Using the spin of an open shell in a 2-RDM bound: 7 electrons in 6 orbitals of nitrogen difluoride with its F1–N–F3 angle at 105°

Nitrogen difluoride (F₂N, SMILES F[N]F, with its heavy atoms numbered from the left), with its F1–N–F3 angle set to 105°. Bond lengths in Å: F1–N, N–F3 1.33. We keep 7 electrons in 6 atom-centred combinations of ROHF/6-31G* orbitals of the doublet, and freeze the other 18. They are 1 = sp(F1→N), 2 = sp(N→F1), 3 = sp(N→F3), 4 = sp(F3→N), 5 = sp(N), 6 = p(N).

H = Σ h_pq E_pq + ½ Σ (pq|rs)(E_pq E_rs − δ_qr E_ps), where E_pq = a_p†a_q + b_p†b_q, and a and b annihilate up and down electrons. Our bounds are for this finite model, defined by these rounded integrals, with h_pq = h_qp, (pq|rs) = (qp|rs) = (rs|pq) and all others zero. Repulsion integrals under 5 were replaced by their mean field. All energies are in millihartree.
h11 = −3630, h22 = −4202, h33 = −4202, h44 = −3630, h55 = −4081, h66 = −3819, h12 = −526, h13 = −53, h14 = −27, h15 = −156, h23 = −123, h24 = −53, h25 = −193, h34 = −526, h35 = −193, h45 = −156
(11|11) = 1131, (11|22) = 557, (11|33) = 427, (11|44) = 300, (11|55) = 379, (11|66) = 439, (22|22) = 884, (22|33) = 741, (22|44) = 427, (22|55) = 665, (22|66) = 682, (33|33) = 884, (33|44) = 557, (33|55) = 665, (33|66) = 682, (44|44) = 1131, (44|55) = 379, (44|66) = 439, (55|55) = 792, (55|66) = 656, (66|66) = 689
(12|12) = 18, (15|15) = 6, (23|23) = 64, (25|25) = 76, (26|26) = 50, (34|34) = 18, (35|35) = 76, (36|36) = 50, (45|45) = 6, (56|56) = 111
(11|12) = 19, (11|13) = −13, (11|15) = −46, (11|23) = 25, (11|25) = 69, (11|35) = −17, (11|45) = 7, (22|12) = 33, (22|15) = 10, (22|23) = 27, (22|24) = 5, (22|25) = 62, (22|35) = −5, (22|45) = 15, (33|13) = 5, (33|15) = 15, (33|23) = 27, (33|25) = −5, (33|34) = 33, (33|35) = 62, (33|45) = 10, (44|15) = 7, (44|23) = 25, (44|24) = −13, (44|25) = −17, (44|34) = 19, (44|35) = 69, (44|45) = −46, (55|12) = −6, (55|13) = 7, (55|15) = 24, (55|23) = −47, (55|24) = 7, (55|25) = −33, (55|34) = −6, (55|35) = −33, (55|45) = 24, (66|15) = 10, (66|23) = 5, (66|25) = 17, (66|35) = 17, (66|45) = 10
(12|23) = 7, (12|25) = 17, (12|35) = −6, (15|23) = −5, (15|25) = −11, (23|25) = 12, (23|34) = 7, (23|35) = 12, (23|45) = −5, (25|34) = −6, (25|35) = −36, (26|36) = 14, (26|56) = 32, (34|35) = 17, (35|45) = −11, (36|56) = 32

How cheaply can we narrow the window on the energy E of the lowest doublet, and how much comes from its spin alone? The variational 2-RDM (two-electron reduced density matrix) lower bound, or bootstrap, is a semidefinite program. Its unknowns are the one- and two-body moments (expectation values), and it minimizes ⟨H⟩ under conditions that the true state meets. The moments that it finds, the minimizer, need not be those of any state. They can be taken real, and averaged over spin rotations and the changes of orbitals' signs that leave H unchanged. For an open shell, averaging over rotations makes the program smaller but the bound weaker. We start with the sum rules ⟨N⟩ = 7, ⟨E_pq N⟩ = 7⟨E_pq⟩ and ⟨S²⟩ = ¾, and with ⟨O†O⟩ ≥ 0 for every O that removes two electrons (the P condition), adds two (Q) or moves one (G). Our plan from the start is to take the state with Sz = S in place of the average over rotations. In the first step we compare that with some cheap conditions, and then we set a target for the gap. At each later step we try further conditions, going on to larger ones, up to a limit, if none gains much. We shortlist them by their results, and from that list keep the cheapest that meets the target, or else the cheapest that gains at least two thirds as much as the best.

For orbital 1, say, α1 = a1†a1, β1 = b1†b1, α1′ = 1 − α1, n1 = E11, m1 = 2 − n1, q1 = n1 − 1, S1 is its spin, and s1 projects on single occupation. A configuration lists the number of electrons in each orbital. The upper bound comes from a trial state, here the lowest doublet eigenvector, at −18176.414. Its main configurations, with their weights rounded down, are 111121 30.4%, 201121 19.9%, 110221 19.9%, 200221 11.3%, 112021 4.7%, 021121 4.7%. Numbers are computed in floating point unless they are called proved. Proved bounds are rounded outwards. Unproved energies and gains can be off by 1 in their last digit, as we round them so that they add up. Working uses the printed numbers, an expectation value given without working uses the unrounded moments, and a 0 may be a small number rounded.

Step 1. P, Q and G give −18185.499, which leaves a gap of 9.085. We show a few of the moments, rounded, in units of 10⁻⁴. We mostly pick ones that differ a lot from the trial state's, or that a test below depends on.
moment | meaning | trial state | minimizer
q1q4 | excess electrons in sp(F1→N) times excess electrons in sp(F3→N) | 506 | 398
q2q3 | excess electrons in sp(N→F1) times excess electrons in sp(N→F3) | 471 | 381
S1·S6 | spin correlation of sp(F1→N) and p(N) | −198 | −334
S2·S6 | spin correlation of sp(N→F1) and p(N) | 186 | 358
S3·S6 | spin correlation of sp(N→F3) and p(N) | 186 | 358
E25² | a pair from sp(N) to sp(N→F1) | −462 | −667
E35² | a pair from sp(N) to sp(N→F3) | −462 | −667
Against the trial state, the minimizer changes the terms of H that move no electrons by −5.67. Among the others, it saves most on moving a pair from sp(N) to sp(N→F1) (−1.56), then a pair from sp(N) to sp(N→F3) (−1.56), then two electrons from sp(N) to sp(N→F1) and sp(N→F3) (−1.10).

In this step we search separately for inequalities that involve the total spin, and reserve up to two numbered tests for them, even if other kinds of test promise more. To find the other numbered tests, we scan thousands of simple inequalities and equations at the minimizer, and pick a few that it breaks, favouring short ones with a large estimated gain.

(1) While p(N) holds one electron, the other orbitals have spin 0 or 1, to make ½ in all. Then S6·S = ½(S² + S6² − (S − S6)²) is ¾ or −¼. So S6·S ≤ ¾ s6.
⟨S6·S⟩ = ⟨¾ s6 + S1·S6 + S2·S6 + S3·S6 + S4·S6 + S5·S6⟩ = ¾(9924) + (−334) + 358 + 358 + (−334) + (−22) = 7469
⟨¾ s6 − S6·S⟩ = ¾(9924) − 7469 = −26, which is impossible. The trial state gives 33. Mixing in 26/59 ≈ 44% of the trial state would repair it, so alone it can close at most that much of the gap.

(2) Let T = S5 + S6, the spin of sp(N) and p(N), and R = S − T. They must couple to spin ½, so T·S = ½(S² + T² − R²) is 0 if T² = 0, and otherwise has these ranges: T² = ¾, −¼ to ¾; T² = 2, −½ to 1. So T² − T·S ≥ 0.
⟨T·R⟩ = ⟨S1·S5 + S2·S5 + S3·S5 + S4·S5 + S1·S6 + S2·S6 + S3·S6 + S4·S6⟩ = −4 + (−3) + (−3) + (−4) + (−334) + 358 + 358 + (−334) = 34
With T·S = T² + T·R, ⟨T² − T·S⟩ = ⟨−T·R⟩ = −34, which is impossible. The trial state gives 37. So alone it can close at most 34/71 ≈ 48% of the gap.

(3) X = α1 + α2 + α3 + α4 − α5′ − 1 takes integer values, so X(X − 1) ≥ 0.
⟨½X(X − 1)⟩ = ⟨1 − α1 − α2 − α3 − α4 + 2 α5′ + α1α2 + α1α3 + α1α4 − α1α5′ + α2α3 + α2α4 − α2α5′ + α3α4 − α3α5′ − α4α5′⟩ = 10000 − 6314 − 3711 − 3711 − 6314 + 2(87) + 39 + 2386 + 3930 − 61 + 1329 + 2386 − 59 + 39 − 59 − 61 = −7, which is impossible. The trial state gives 11.1. So alone it can close at most 7/18.1 ≈ 39% of the gap.

Erdahl's T1 condition is ⟨O†O + OO†⟩ ≥ 0 for any sum O of products of three annihilators. The three-body terms cancel. T2 is like T1, but for products of a creator followed by two annihilators. Braces limit O to some orbitals. Three sets in braces give the orbitals for each of O's three factors. Doublet or quartet limits O to that spin. We can ask that a few orbitals have a positive reduced density matrix, with only the electron numbers and spins that the other orbitals can complete. Its higher moments are new unknowns, shared with any other condition on those orbitals.
A condition's cost is its number of Lagrange multipliers: one for an equation or inequality, and r(r + 1)/2 for each spin block with r rows, which makes 2034 for P, Q and G. Its least eigenvalue is that of its matrix at the current minimizer, in the moments' units, with a row for each distinct product of operators. Its gain is the rise in the bound when we add it and solve again. A density matrix has a row for each allowed state. Higher moments are chosen to make the least eigenvalue as large as possible, even where kept conditions share them.
Instead of averaging over rotations, we can take the member |ψ⟩ of the multiplet with Sz = S. Its up and down moments are then separate unknowns, the sum rules say that N↑ − 4, N↓ − 3 and S₊ = Σ a_p†b_p annihilate it, and each block has one change in Sz instead of one spin.
To search for good orbitals for a type of condition, we estimate the gains of many choices, solve with up to three of the most promising, and list the best. Other candidates may just take the orbitals of a numbered test. In all we solve with 15 conditions, and list 9.
condition | cost | least eigenvalue | gain
(1) alone | 1 | – | 0.157
(3) alone | 1 | – | 0.123
(2) alone | 1 | – | 0.165
(2) for every choice of orbitals | 15 | – | 0.165
density matrix of {3,4,5} | 104 | −1.3 | 0.453
T2 on {1,2,3,4,5}†{6}{1,2,4,5} | 1030 | −84 | 1.981
T1 on {2,3}{3,4,5,6}{1,2,4,5,6} | 1264 | −57 | 2.771
quartet T2 on {1,2,3,4,5} | 1275 | −31 | 2.898
P, Q and G for Sz = S | 5772 | – | 5.509
Taking Sz = S gains most in this table, but we put a low cap on the others' cost. Adding all of T1 instead would gain 4.763 at a cost of 2695. As planned, we take Sz = S from now on, and the gap falls to 3.576. We set a target of 0.4.

Step 2. The unit is now 10⁻⁵.
moment | meaning | trial state | minimizer
m5q6 | holes in sp(N) times excess electrons in p(N) | 0 | 295
α2 − β2 | spin density of sp(N→F1) | 2661 | 3074
α3 − β3 | spin density of sp(N→F3) | 2661 | 3074
S2·S3 | spin correlation of sp(N→F1) and sp(N→F3) | 491 | 1281
E25² | a pair from sp(N) to sp(N→F1) | −4616 | −5574

The negative eigenvalues of the whole T1 matrix, over spin orbitals, add up to −5029 in those units, with most weight on products of the orbitals 123 (5%), 234 (5%), 125 (5%) and 345 (5%). Those of T2 add up to −24609, led by 5†12 (3%), 5†34 (3%), 2†12 (2%) and 3†34 (2%).

(4) X = α6 + β6 − β5′ takes integer values, so X(X − 1) ≥ 0.
⟨½X(X − 1)⟩ = ⟨β5′ − β5′α6 − β5′β6 + α6β6⟩ = 732 − 536 − 359 + 92 = −71, which is impossible. The trial state gives 0.

(5) In a doublet, the spins of sp(F1→N) and sp(N→F1) are correlated equally along every axis, since 3 S1z S2z − S1·S2 has spin 2, which can't couple ½ to ½.
⟨3 S1z S2z − S1·S2⟩ = ⟨½ α1α2 − ½ β1α2 − ½ α1β2 + a1†b2†b1a2 + ½ β1β2⟩ = ½(640) − ½(29557) − ½(26717) + 27637 + ½(286) = −37, which is impossible.

T2′ extends T2 by letting each of its two squares add its own single annihilators, on any of the same orbitals, to O. Spin-resolved P, Q and G count only the part of O|ψ⟩ whose spin equals its Sz = M ≥ 0. With O′ = [S₊, O] and O″ = [S₊, O′], its squared norm is ⟨O†O⟩ − ⟨O′†O′⟩/(2M + 2) + ⟨O″†O″⟩/(2(2M + 2)(2M + 3)). The quadrupole sum rules say that all two-body operators of spin 2 have zero expectation in a doublet.
We solve with 15 conditions, and list 11.
condition | cost | least eigenvalue | gain
(4) alone | 1 | – | 0.040
density matrix of {5,6} | 26 | – | 0.040
quadrupole sum rules | 120 | – | 0.549
T2′ on {1,2} | 216 | 43 | 0.000
density matrix of {1,2,3} | 218 | – | 0.567
T1 on {2,3,4,5} | 620 | −135 | 0.511
spin-resolved Q | 786 | −262 | 0.415
spin-resolved P | 786 | −25 | 0.036
density matrices of {1,2,3}, {1,2,5}, {2,3,4} and {3,4,5} | 872 | – | 1.334
T2 on {6}†{1,4,5}{2,3,4,5} | 960 | −117 | 0.475
spin-resolved G | 3294 | −287 | 1.073
We keep the density matrices of {1,2,3}, {1,2,5}, {2,3,4} and {3,4,5}, and the gap falls to 2.242.

Step 3. The unit is now 10⁻⁴.
moment | meaning | trial state | minimizer
α2 − β2 | spin density of sp(N→F1) | 266 | 280
α6 − β6 | spin density of p(N) | 9955 | 9938
S1·S4 | spin correlation of sp(F1→N) and sp(F3→N) | 40 | 59
S2·S3 | spin correlation of sp(N→F1) and sp(N→F3) | 49 | 66
E15 | an electron from sp(N) to sp(F1→N) | 12 | 35

The negative eigenvalues of T1 add up to −308, led by 125 (6%), 345 (6%), 123 (6%) and 234 (6%). Those of T2 add up to −1728, led by 5†56 (3%), 5†25 (2%), 5†35 (2%) and 5†12 (2%).

(6) In a doublet, the spins of sp(N) and p(N) are correlated equally along every axis, since S5·S6 − 3 S5z S6z has spin 2, which can't couple ½ to ½.
⟨S5·S6 − 3 S5z S6z⟩ = ⟨½ α5′α6 − ½ β5′α6 − ½ α5′β6 − a5†b6†b5a6 + ½ β5′β6⟩ = ½(49) − ½(50) − ½(16) − 9 + ½(21) = −7, which is impossible.

We solve with 12 conditions, and list 9.
condition | cost | least eigenvalue | gain
quadrupole sum rules | 120 | – | 0.309
T2′ on {1,2} | 216 | 4.5 | 0.000
density matrix of {3,5,6} | 218 | – | 0.016
T1 on {2,3,4,5} | 620 | −5.5 | 0.160
spin-resolved Q | 786 | −24 | 0.386
spin-resolved P | 786 | −3.1 | 0.029
density matrices of {2,3,6}, {2,4,6}, {2,5,6} and {3,5,6} | 872 | – | 0.032
T2 on {6}†{1,2,5}{1,3,4,5} | 960 | −18 | 0.168
spin-resolved G | 3294 | −29 | 0.659
We keep spin-resolved G, and the gap falls to 1.583.

Step 4.
moment | meaning | trial state | minimizer
α2 − β2 | spin density of sp(N→F1) | 266 | 274
α6 − β6 | spin density of p(N) | 9955 | 9934
S1·S4 | spin correlation of sp(F1→N) and sp(F3→N) | 40 | 64
S2·S3 | spin correlation of sp(N→F1) and sp(N→F3) | 49 | 74
E15 | an electron from sp(N) to sp(F1→N) | 12 | 36
Against the trial state, the minimizer changes the terms of H that move no electrons by −0.81. Among the others, it saves most on moving an electron from sp(N) to sp(F1→N) (−0.57), then an electron from sp(N) to sp(F3→N) (−0.57), then two electrons from sp(N) to sp(N→F1) and sp(N→F3) (−0.27).

The negative eigenvalues of T1 add up to −207, led by 124 (6%), 134 (6%), 123 (6%) and 234 (6%). Those of T2 add up to −907, led by 5†12 (3%), 5†34 (3%), 2†12 (2%) and 3†34 (2%).

We solve with 19 conditions, and list 12.
condition | cost | least eigenvalue | gain
quadrupole sum rules | 120 | – | 0.138
T2′ on {1,2} | 216 | 4.4 | 0.000
density matrix of {1,4,6} | 218 | – | 0.014
T1 on {1,2,3,5} | 620 | −4.2 | 0.088
spin-resolved P | 786 | −2.5 | 0.017
spin-resolved Q | 786 | −5.7 | 0.055
density matrices of {1,2,6}, {1,3,6}, {1,4,6} and {2,4,6} | 872 | – | 0.021
T2 on {6}†{1,3,4,5}{1,2,3,4,5} | 1300 | −7.2 | 0.090
T2′ on {1,4,6} | 1896 | −4.1 | 0.007
T1 on {1,2,3}{1,3,4,5}{2,3,4,5} | 2462 | −11 | 0.581
T1 on {1,2,3,4,5} | 2660 | −11 | 0.641
T2′ on {1,2,3,4}†{3,4,5}{3,4,5} | 3578 | −4.6 | 0.046
The last addition has cut the gain of spin-resolved Q from 0.386 to 0.055. We keep T1 on {1,2,3}{1,3,4,5}{2,3,4,5}, and the gap falls to 1.002.

Step 5.
moment | meaning | trial state | minimizer
α3 − β3 | spin density of sp(N→F3) | 266 | 272
α6 − β6 | spin density of p(N) | 9955 | 9945
S2·S3 | spin correlation of sp(N→F1) and sp(N→F3) | 49 | 64
E35 | an electron from sp(N) to sp(N→F3) | 72 | 69
E21q6 | an electron from sp(F1→N) to sp(N→F1), times excess electrons in p(N) | 0 | 12

The negative eigenvalues of T1 add up to −70, led by 266 (8%), 566 (8%), 366 (7%) and 556 (5%). Those of T2 add up to −470, led by 3†34 (3%), 4†34 (3%), 5†34 (3%) and 2†12 (2%).

(7) This tests the amplitude for moving an electron from sp(F1→N) to sp(N→F1) with the T1 operators u = b1a6b6 and v = b2a6b6, writing (u,v) for ⟨u†v + vu†⟩.
(u,u) = ⟨β1α6β6 + β1′α6′β6′⟩ = ⟨1 − β1 − α6 − β6 + β1α6 + β1β6 + α6β6⟩ = 10000 − 6441 − 9975 − 30 + 6430 + 14 + 5 = 3
(v,v) = ⟨β2α6β6 + β2′α6′β6′⟩ = ⟨1 − β2 − α6 − β6 + β2α6 + β2β6 + α6β6⟩ = 10000 − 3579 − 9975 − 30 + 3569 + 11 + 5 = 1
(u,v) = ⟨−b2†b1 + b2†b1α6 + b2†b1β6⟩ = −4642 + 4638 + 9 = 5
For O = u − v, (O,O) = 3 + 1 − 2(5) = −6, which is impossible. The trial state gives 0.

We solve with 12 conditions, and list 9.
condition | cost | least eigenvalue | gain
T1 on {1,2,6} | 92 | −3.4 | 0.009
quadrupole sum rules | 120 | – | 0.088
density matrix of {1,2,6} | 218 | – | 0.016
spin-resolved Q | 786 | −3.7 | 0.053
spin-resolved P | 786 | −0.20 | 0.003
T2′ on {1,2,6} | 1896 | −4.1 | 0.012
T1 on {1,2,3,4,5} | 2660 | −3.1 | 0.060
all of T1 | 8610 | −7.7 | 0.187
T2′ on {1,2,3,4,5}†{1,2,4}{1,2,4,5} | 14270 | −8.5 | 0.379
We keep T2′ on {1,2,3,4,5}†{1,2,4}{1,2,4,5}, and the gap falls to 0.623.

Step 6.
moment | meaning | trial state | minimizer
α2 − β2 | spin density of sp(N→F1) | 266 | 276
α6 − β6 | spin density of p(N) | 9955 | 9948
S1·S4 | spin correlation of sp(F1→N) and sp(F3→N) | 40 | 51
S2·S3 | spin correlation of sp(N→F1) and sp(N→F3) | 49 | 61
E45 | an electron from sp(N) to sp(F3→N) | 12 | 19

The negative eigenvalues of T1 add up to −37, led by 266 (9%), 366 (8%), 166 (7%) and 234 (6%). Those of T2 add up to −227, led by 3†34 (3%), 5†34 (3%), 4†34 (3%) and 5†35 (2%).

(8) In a doublet, the spins of sp(F1→N) and sp(N→F3) are correlated equally along every axis, since S1·S3 − 3 S1z S3z has spin 2, which can't couple ½ to ½.
⟨S1·S3 − 3 S1z S3z⟩ = ⟨−½ α1α3 + ½ β1α3 + ½ α1β3 − a1†b3†b1a3 − ½ β1β3⟩ = −½(2406) + ½(2547) + ½(2283) − 55 − ½(2327) = −6.5, which is impossible.

We solve with 10 conditions, and list 9.
condition | cost | least eigenvalue | gain
quadrupole sum rules | 120 | – | 0.084
density matrix of {3,5,6} | 218 | – | 0.008
spin-resolved Q | 786 | −3.3 | 0.043
spin-resolved P | 786 | −0.54 | 0.003
density matrices of {1,2,6}, {2,4,6}, {2,5,6} and {3,5,6} | 872 | – | 0.022
all of T1 | 8610 | −5.5 | 0.103
T2′ on {2,3,4,5} | 9912 | −4.5 | 0.149
T2 on {1,2,3,4,5} | 33350 | −6.5 | 0.453
T2′ on {1,2,3,4,5} | 36960 | −8.4 | 0.535
We keep T2 on {1,2,3,4,5}, and the gap falls to 0.170.

That meets the target. All three spin-resolved conditions and the quadrupole sum rules, in place of our additions, would leave 2.223. Leaving out each addition in turn would lose 0.002, 0.015, 0.006, 0.012 and 0.453. So T2′ on {1,2,3,4,5}†{1,2,4}{1,2,4,5}, the costliest that the target can spare, could now be dropped, which would save 14270 and leave a gap of 0.182. For comparison, P, Q and G for Sz = S would leave 1.131 with all of T1 at a cost of 8610, or 0.016 with all of T2′ at a cost of 109632.

For the conditions that we kept, the Lagrange multipliers write H as a constant plus terms with nonnegative expectation values (a sum-of-squares certificate, too long to print). Rounding them and the trial state, checking in exact arithmetic and rounding the result outwards proves −18176.584 ≤ E ≤ −18176.414.
Evaluating the certificate in the trial state shows where the remaining gap is, rounded so as to add up: 0.006 in P, 0.015 in Q, 0.028 in G, 0.004 in the density matrices of {1,2,3}, {1,2,5}, {2,3,4} and {3,4,5}, 0.038 in spin-resolved G, 0.003 in T1 on {1,2,3}{1,3,4,5}{2,3,4,5}, 0.009 in T2′ on {1,2,3,4,5}†{1,2,4}{1,2,4,5} and 0.067 in T2 on {1,2,3,4,5}.